Torsional levels of fluoro(vinyl)silane

Let φ be the F–Si–C–C dihedral angle of fluoro(vinyl)silane (SMILES C=C[SiH2]F). In cm⁻¹, on 2π-periodic functions,

H = −(d/dφ)F(d/dφ) + V, F = 2.04 + 0.26 cos φ + 0.15 cos 2φ,
V = 335 + 28 cos φ + 85 cos 2φ − 278 cos 3φ − 9 cos 4φ.

V was fitted to MP2/def2-TZVP energies along a relaxed scan (rms error 2 cm⁻¹), and F to the inverse reduced moment of inertia; the rounded numbers define H. Let E₀ < E₁ < … be the levels whose states are even in φ. Bound the ground level E₀ and the spacings above it, and find what they prove about the shape of fluoro(vinyl)silane. All claims are about this model, not about experiment.

Bounds, including derived ones, the tabulated min U and any figure marked "at least" or "at most", are rounded outwards (lower ones down, upper ones up). Percentages come from the printed numbers.

Between 0° and 180°, V peaks at 55° (597.4) and 180° (661.0). The well at 0° has V = 161.000 and V″ = 2278.00, so its harmonic quantum is √(2·2.45000·2278.00) = 105.651 and its harmonic ground level 213.826. The well at 117° has V = 0.480 and V″ = 2638.20, so its harmonic quantum is √(2·1.83374·2638.20) = 98.364 and its harmonic ground level 49.662.

For any S(φ), Barta's inequality with exp S gives E₀ ≥ min U, where U = V − (FS′)′ − FS′². A cosine series S makes U a polynomial in cos φ, whose minimum is checked by Sturm's theorem.

S = −8.3 cos φ − 4.6 cos 2φ gives U ≈ 171.1 − 160.8 cos φ + 107.2 cos 2φ − 123.4 cos 3φ + 87.1 cos 4φ + 11.2 cos 5φ + 3.2 cos 6φ, with the minima 27.0 at 34° and 27.1 at 118°.

S = −3.076 cos φ − 2.397 cos 2φ + 2.123 cos 3φ gives a U with the minima 177 at 0°, 47.32 at 108° and 47.32 at 124°.

S = −7.6455 cos φ − 5.4355 cos 2φ + 0.8983 cos 3φ − 0.3714 cos 4φ gives a U with the minima 47.84 at 27°, 47.84 at 108° and 47.83 at 124°.

cosines in S | best min U found | distance to the upper bound 48.841034, relative to the zero-point energy 48.4 | time
1 | 0.4 | 100% | 60 ms
2 | 26.9 | 45% | 100 ms
3 | 47.3 | 3.2% | 100 ms
4 | 47.8 | 2.2% | 200 ms
6 | 48.72 | 0.25% | 300 ms
8 | 48.822 | 0.039% | 700 ms
12 | 48.8396 | 0.0030% | 1.2 s

Excited levels need another argument. Keep cos mφ for m ≤ M. Within the omitted waves H ≥ 1.83m², and only the first 4 of them couple back, so a finite matrix bounds every level from below. That floor passes E₂ only from m ≈ √(211.9/1.83) = 10.8. The upper ends are Ritz values, and the results after this table use M = 32. Rows that would repeat the one above are left out.

M | E₀ | E₂ | time
4 | [−51, 106] | [35, 312] | 6 ms
8 | [26, 55] | [114, 215] | 10 ms
12 | [48.59, 49.04] | [206.6, 212.0] | 10 ms
16 | [48.833, 48.851] | [211.8896, 211.8909] | 10 ms
20 | [48.841020, 48.841059] | [211.890395, 211.890399] | 20 ms
24 | [48.841032, 48.841034] | [211.890396, 211.890397] | 20 ms
28 | [48.841033, 48.841034] | [211.890396, 211.890397] | 30 ms

In this table Barta's bound with 4 cosines is passed at M = 12. The lowest harmonic level, 49.662, is too high by at least 0.82.

With E₁ in [143.3592, 143.3593], the spacing E₁ − E₀ is 94.518 to 94.519. The same truncation works in the other sector, where the bounds are subtracted before rounding. Among sin mφ, the lowest level is at most 4×10⁻⁹ above E₀. E₀ is about 548.6 below the lowest peak, at 55°.

Which levels belong to the well at 0°? A Ritz vector's residual, over the certified distance to the neighbouring levels, bounds the error in any probability (Davis–Kahan), here by 4×10⁻⁶. The weights from 0° to 55°, with its symmetric images, are:

level | energy | weight
E₀ | [48.841033, 48.841034] | ≤ 0.001
E₁ | [143.3592, 143.3593] | ≤ 0.001
E₂ | [211.890396, 211.890397] | ≥ 0.999

So E₂ is the first of these levels to lie mostly in that range, and it is below the well's rim, 597.4. That conformer of fluoro(vinyl)silane is 163.04 to 163.05 cm⁻¹ above the ground level. Against the well at 117°, the minima alone would say 160.52, and the harmonic levels 164.16.

Gaps and ratios use the printed bounds unless stated. Intermediate decimals and uncertified values are each rounded from full precision.